Lattice gas on the strained honeycomb lattice, with V₁, V₂ and W

The infinite strained honeycomb lattice has sites (0,0), (0,2), repeated with periods (1,3) and (−1,3), with metric R² = 4x² + y². Each site has an occupation n = 0 or 1, and H = Σ V nᵢnⱼ + Σ W nᵢnⱼnₖ, counting each pair once, with couplings labelled by symmetry class. W acts on every image of the triangle (1,−1), (0,0), (2,0) (1 per site).

class | R² | example | pairs per site
1 | 4 | (0,0) to (0,2) | 1/2
2 | 5 | (1,−1) to (0,0) | 1

Bound the least energy per site E₀ at each density θ from 0 to 1, for (V₁, V₂, W) = (3, 2, 1), (12, −1, 1), (−3, 1, 1), (8, −4, −1) and (3, 3, −1).

With spatial averages θ = ⟨n⟩, P = ⟨nᵢnⱼ⟩ and T = ⟨nᵢnⱼnₖ⟩, the energy per site is E = (1/2)V₁P₁ + V₂P₂ + WT. An inequality that holds in every state of a small cluster can be averaged over all the cluster's symmetry images. That makes it a linear constraint on these moments in any configuration, periodic or not. Below, a, b, c, … are the values on a cluster's sites, in order, and brackets give the classes of their pairs. Coexisting domains of two structures attain the chord between their points (θ, E). Kanamori's method proves a chord to be E₀ by writing E minus the chord as a sum of nonnegative terms.

For (3, 2, 1), E = (3/2)P₁ + 2P₂ + T. A search of periodic cells suggests these structures, with moments (θ, P₁, P₂, T):
I: the empty lattice; (0, 0, 0, 0); E = 0
II: particles only where y ≡ 0 mod 3 (2-site cell); (1/2, 0, 0, 0); E = 0
III: vacancies only where 3x − y ≡ 0, 1 mod 9 (6-site cell); (2/3, 1/3, 1/3, 0); E = 7/6
IV: the full lattice; (1, 1, 1, 1); E = 9/2

Chord I–II is exact, as E = (3/2)P₁ + 2P₂ + T ≥ 0.
On the pair a (1,−1), b (0,0) [in class 2], L₁ = ⟨(1−a)(1−b)⟩ = 1 − 2θ + P₂ ≥ 0.
On (0,0), (0,2) [in class 1], L₂ = ⟨(1−a)(1−b)⟩ = 1 − 2θ + P₁ ≥ 0.
Chord II–III is exact, as E − (7θ − 7/2) = 2L₁ + (3/2)L₂ + T ≥ 0.
On the triangle a (1,−1), b (0,0), c (2,0) [ab, ac in class 2; abc in T], L₃ = ⟨a(1−b)(1−c)⟩ = θ − 2P₂ + T ≥ 0.
Chord III–IV is exact, as E − (10θ − 11/2) = 4L₁ + (3/2)L₂ + L₃ ≥ 0.

So at chemical potential μ the ground state has θ = 1/2 for 0 < μ < 7 and θ = 2/3 for 7 < μ < 10. A linear program at fixed θ also bounds E₀, starting from the range that the one-site moment leaves each term alone (Fréchet's inequalities). At the θ of II and III these already give E₀ ≥ 0 and 7/6, which they attain. The L add nothing there.

For (12, −1, 1), E = 6P₁ − P₂ + T. The candidates are:
I: θ = 0, E = 0
V: particles only where x + y ≡ 0 mod 4 (4-site cell); (1/2, 0, 1/4, 0); E = −1/4
III: θ = 2/3, E = 5/3
IV: θ = 1, E = 6

Chord I–V is exact, as E + (1/2)θ = (1/2)L₃ + 6P₁ + (1/2)T ≥ 0.
Chord V–III is exact, as E − ((23/2)θ − 6) = 6L₂ + (1/2)L₃ + (1/2)T ≥ 0.
Chord III–IV is exact, as E − (13θ − 7) = L₁ + 6L₂ + L₃ ≥ 0.
So θ = 1/2 for −1/2 < μ < 23/2 and θ = 2/3 for 23/2 < μ < 13. At θ = 1/2 the linear program's bound, with Fréchet's inequalities always kept, drops from −1/4 to −1/2 without L₃. No other single L matters there.

For (−3, 1, 1), E = −(3/2)P₁ + P₂ + T. The candidates are:
I: θ = 0, E = 0
VI: particles only where x ≡ 0 mod 2 (4-site cell); (1/2, 1/2, 0, 0); E = −3/4
VII: vacancies only where x ≡ 0 mod 3 (6-site cell); (2/3, 2/3, 1/3, 0); E = −2/3
IV: θ = 1, E = 1/2

On the sites of L₂, L₄ = ⟨b(1−a)⟩ = θ − P₁ ≥ 0.
Chord I–VI is exact, as E + (3/2)θ = (3/2)L₄ + P₂ + T ≥ 0.
Chord VI–VII is exact, as E − ((1/2)θ − 1) = L₁ + (3/2)L₄ + T ≥ 0.
Chord VII–IV is exact, as E − ((7/2)θ − 3) = 3L₁ + L₃ + (3/2)L₄ ≥ 0.
So θ = 1/2 for −3/2 < μ < 1/2 and θ = 2/3 for 1/2 < μ < 7/2.

For (8, −4, −1), E = 4P₁ − 4P₂ − T. The candidates are:
I: θ = 0, E = 0
VIII: particles only where y ≡ 0, 5 mod 6 (4-site cell); (1/2, 0, 1/2, 1/2); E = −5/2
IV: θ = 1, E = −1

On the sites of L₃, ⟨ab(1−c) + ac(1−b)⟩ = 2P₂ − 2T, so L₅ = P₂ − T ≥ 0.
Chord I–VIII is exact, as E + 5θ = 5L₃ + 6L₅ + 4P₁ ≥ 0.
Chord VIII–IV is exact, as E − (3θ − 4) = 4L₂ + 5L₃ + 6L₅ ≥ 0.
So θ = 1/2 for −5 < μ < 3.

For (3, 3, −1), E = (3/2)P₁ + 3P₂ − T. The candidates are:
I: θ = 0, E = 0
II: θ = 1/2, E = 0
IV: θ = 1, E = 7/2

Chord I–II is exact, as E = L₅ + (3/2)P₁ + 2P₂ ≥ 0.
Chord II–IV is exact, as E − (7θ − 7/2) = 2L₁ + (3/2)L₂ + L₅ ≥ 0.
So θ = 1/2 for 0 < μ < 7. At θ = 1/2 the linear program's bound drops from 0 to −1/2 without L₅. No other single L matters there.

The searches whose results were kept took 0.02 s, with candidate clusters and inequalities already listed.